The Lipkin–Meshkov–Glick model with 20 fermions: bounds from sums of squares

20 fermions occupy two 20-fold levels a distance 50 apart, in the multiplet of largest quasi-spin. They have the pair-scattering term −(S₊² + S₋²)/2, an exchange term 2 (S_x² + S_y²) and a one-body mixing −5 S_x. On the 21 states of S = 10, with [S_x, S_y] = iS_z,
H = S_x² + 3 S_y² − 5 S_x + 50 S_z.
Bound the lowest eigenvalue E.

Bounds are rounded outwards (lower ones down, upper ones up). Gaps and percentages come from the printed numbers, unless stated otherwise.

A coherent state along the unit vector n has ⟨S_x²⟩ = 95 n_x² + 5, so ⟨H⟩ = 95 n_x² + 285 n_y² − 50 n_x + 500 n_z + 20. At n = (0.07, 0, −√0.9951), E ≤ −481.80. At the unrounded minimum the curvatures of ⟨H⟩/S are 69.03 and 107.1, so harmonic fluctuations would lower its −481.810 by (√107.1 − √69.03)²/4, to −482.851 (uncertified). With m the projection on the unrounded best n, the states m = 9 and 8 lie 88.1 and 172 above m = 10, and |⟨10|H|8⟩| ≈ 13.8. Mixing m ≥ 8 gives E ≤ −482.912 and m ≥ 6 gives E ≤ −482.930.

Berezin–Lieb. H is an integral over coherent-state projectors, which resolve the identity, of a function found by S_x → 11 n_x and S_x² → 11·11.5 n_x² − 5.5. So E is at least that function's minimum on the sphere. The function is 126.5 n_x² + 379.5 n_y² − 55 n_x + 550 n_z − 22. Adding 275.77 (n² − 1) and completing squares, E ≥ −22 − 275.77 − 27.5²/402.27 − 275²/275.77 ≥ −573.89.

Real squares. Adding 2.4 times the Casimir S_x² + S_y² + S_z² = 110 gives H + 264 = 3.4 S_x² + 5.4 S_y² + 2.4 S_z² − 5 S_x + 50 S_z. Completing each square, E ≥ −264 − 2.5²/3.4 − 25²/2.4 ≥ −526.26. Equality would need the sharp values S_x ≈ 0.735, S_y = 0 and S_z ≈ −10.4, against ΔS_x ΔS_y ≥ |⟨S_z⟩|/2 ≈ 5.2.

Complex squares are positive too, and bring in the commutators:
A = 3.3 S_x − 4.174 iS_y − 2.3935, A†A = 10.89 S_x² + 17.422276 S_y² − 15.7971 S_x + 13.7742 S_z + 5.72884225,
B = 2.3 S_z − 0.213 iS_y + 22.913, B†B = 0.045369 S_y² + 5.29 S_z² − 0.4899 S_x + 105.3998 S_z + 525.005569.
With 2.3 times the Casimir,
H + 253 = 3.3 S_x² + 5.3 S_y² + 2.3 S_z² − 5 S_x + 50 S_z = A†A/3.3 + B†B/2.3 + r S_y² − 2.3935²/3.3 − 22.913²/2.3,
where r = 5.3 − 4.174²/3.3 − 0.213²/2.3 ≈ 0.00080 > 0. So E ≥ −253 − 2.3935²/3.3 − 22.913²/2.3 ≥ −483.000.

Diagonalization gives E ≤ −482.93037, which is about 1.12 below the best coherent state's −481.810. Gaps are shares of that 1.12. The ground state's unrounded moments give ⟨A†A/3.3⟩ ≈ 0.0041, ⟨B†B/2.3⟩ ≈ 0.062 and ⟨r S_y²⟩ ≈ 0.0032. The harmonic estimate is too high by 7.1%. The best sums of squares of polynomials of degree d in the spin give these bounds, beside the (uncertified) moments of their dual solutions. Each row has its own certificate, which isn't printed, so d = 1 can beat the rounded squares above.
d | operators | E ≥ | gap | ⟨S_x²⟩ | ⟨S_y²⟩ | ⟨S_z²⟩ | ⟨S_x⟩ | ⟨S_z⟩ | time
1 | 4 | −482.99616 | 5.9% | 6.83 | 3.94 | 99.24 | 0.73 | −9.96 | 30 ms
2 | 9 | −482.93038 | 0.00089% | 6.74 | 3.99 | 99.27 | 0.73 | −9.96 | 70 ms
exact | – | −482.93038 | – | 6.74 | 3.99 | 99.27 | 0.73 | −9.96 | –

For other spins, with the linear terms multiplied by S/10, the energy, that scale and each method's gap are below. The row S = 10 uses the figures above, and the others unrounded ones.
S | E ≤ | scale | Berezin–Lieb | real squares | d = 1 | d = 2
5/2 | −26.63 | 0.272 | 8924% | 3851% | 25% | ≤0.01%
5 | −116.01 | 0.555 | 8373% | 3854% | 12% | ≤0.01%
10 | −482.93 | 1.12 | 8121% | 3869% | 5.9% | 0.00089%
20 | −1969.43 | 2.25 | 7993% | 3875% | 2.9% | ≤0.01%
40 | −7953.15 | 4.51 | 7932% | 3880% | 1.5% | ≤0.01%